Stability against breakup of a biexciton with hole masses 3 and 1 and electron masses 5 and 1.5

Four point charges move in continuous three-dimensional space, with H = Σ pᵢ²/2mᵢ + Σᵢ<ⱼ qᵢqⱼ/rᵢⱼ and ħ = 1. Particles 1 to 4 have charges −1, +1, −1, +1 and masses 5, 3, 1.5, 1. E is the bottom of the spectrum, at zero total momentum. Labels such as 12 name groups of particles. Is there a bound state, and by how much?

All bounds are rounded outwards (lower ones down, upper ones up). Percentages come from the printed numbers and, except the first trial function's, are rounded down.

By the HVZ theorem the continuum starts at the lowest breakup into two fragments. A trial energy proves binding only against lower bounds on those. A fragment with no attraction counts as 0, and a pair with attraction −g/r and ν = 1/mᵢ + 1/mⱼ has −g²/(2ν). Triples are bounded below by a verified local energy (Barta) or by their pairs. Upper bounds come from Gaussians or from their own breakups. Rounded outwards:
12: g = 1, ν = 8/15, energy −0.9375
14: g = 1, ν = 1.2, energy [−0.416667, −0.416666]
23: g = 1, ν = 1, energy −0.5
34: g = 1, ν = 5/3, energy −0.3
123: [−0.938900, −0.937500], not shown to be below its pair 12
124: [−0.939000, −0.937500], not shown to be below its pair 12
134: [−0.417575, −0.416666], not shown to be below its pair 14
234: [−0.500840, −0.500000], not shown to be below its pair 23

The breakups are:
fragments | their charges | energy
12 + 34 | 0, 0 | −1.2375
124 + 3 | +1, −1 | [−0.939000, −0.937500]
123 + 4 | −1, +1 | [−0.938900, −0.937500]
14 + 23 | 0, 0 | [−0.916667, −0.916666]
234 + 1 | +1, −1 | [−0.500840, −0.500000]
134 + 2 | −1, +1 | [−0.417575, −0.416666]
13 + 24 | −2, +2 | 0
The lowest is 12 + 34.

A first trial function is exp(−Σ aᵢⱼrᵢⱼ²), with a₁₂ = 0.99, a₁₄ = 0.0013, a₂₃ = 0.0019, a₃₄ = 0.10 and the rest zero. Its kinetic energy is (3/2)Σaν ≈ (3/2)(0.99 × 8/15 + 0.0013 × 1.2 + 0.0019 × 1 + 0.10 × 5/3) ≈ 1.047. Each ⟨1/r⟩ is √(8/(πΩ)), where Ω is the pair's resistance in a network of conductances aᵢⱼ: Ω₁₂ = 1.009, Ω₁₃ = 314.5, Ω₁₄ = 316.3, Ω₂₃ = 314.3, Ω₂₄ = 316.2, Ω₃₄ = 9.923. The potential energy is −1.589 + 0.08998 − 0.08973 − 0.09001 + 0.08974 − 0.5066 ≈ −2.096. The total, about −1.049, is 15% short of −1.237500.

Sums of such Gaussians, with every aᵢⱼ locally optimized as a random search adds terms, under a growing cap on their widths, give in ball arithmetic the upper bounds U. Margins are relative, and rounded down.
Gaussians | U | margin below −1.237500 | seconds
1 | −1.0468 | −15.5% | 0.06
3 | −1.1963 | −3.33% | 0.2
8 | −1.2321 | −0.437% | 0.6
20 | −1.236702 | −0.0645% | 1.3
60 | −1.237360 | −0.0114% | 2.9
200 | −1.237432 | −0.00550% | 9.3
With one Gaussian, this search didn't improve on the function above.

The best U stays 6.8×10⁻⁵ above the fragments' upper bound, with ⟨r₂₄⟩ = 94 in the last trial state. So no binding is found, though these bounds don't exclude it. A separate splitting of H into triples gives E ≥ −1.3029, so the binding energy is at most 0.0654.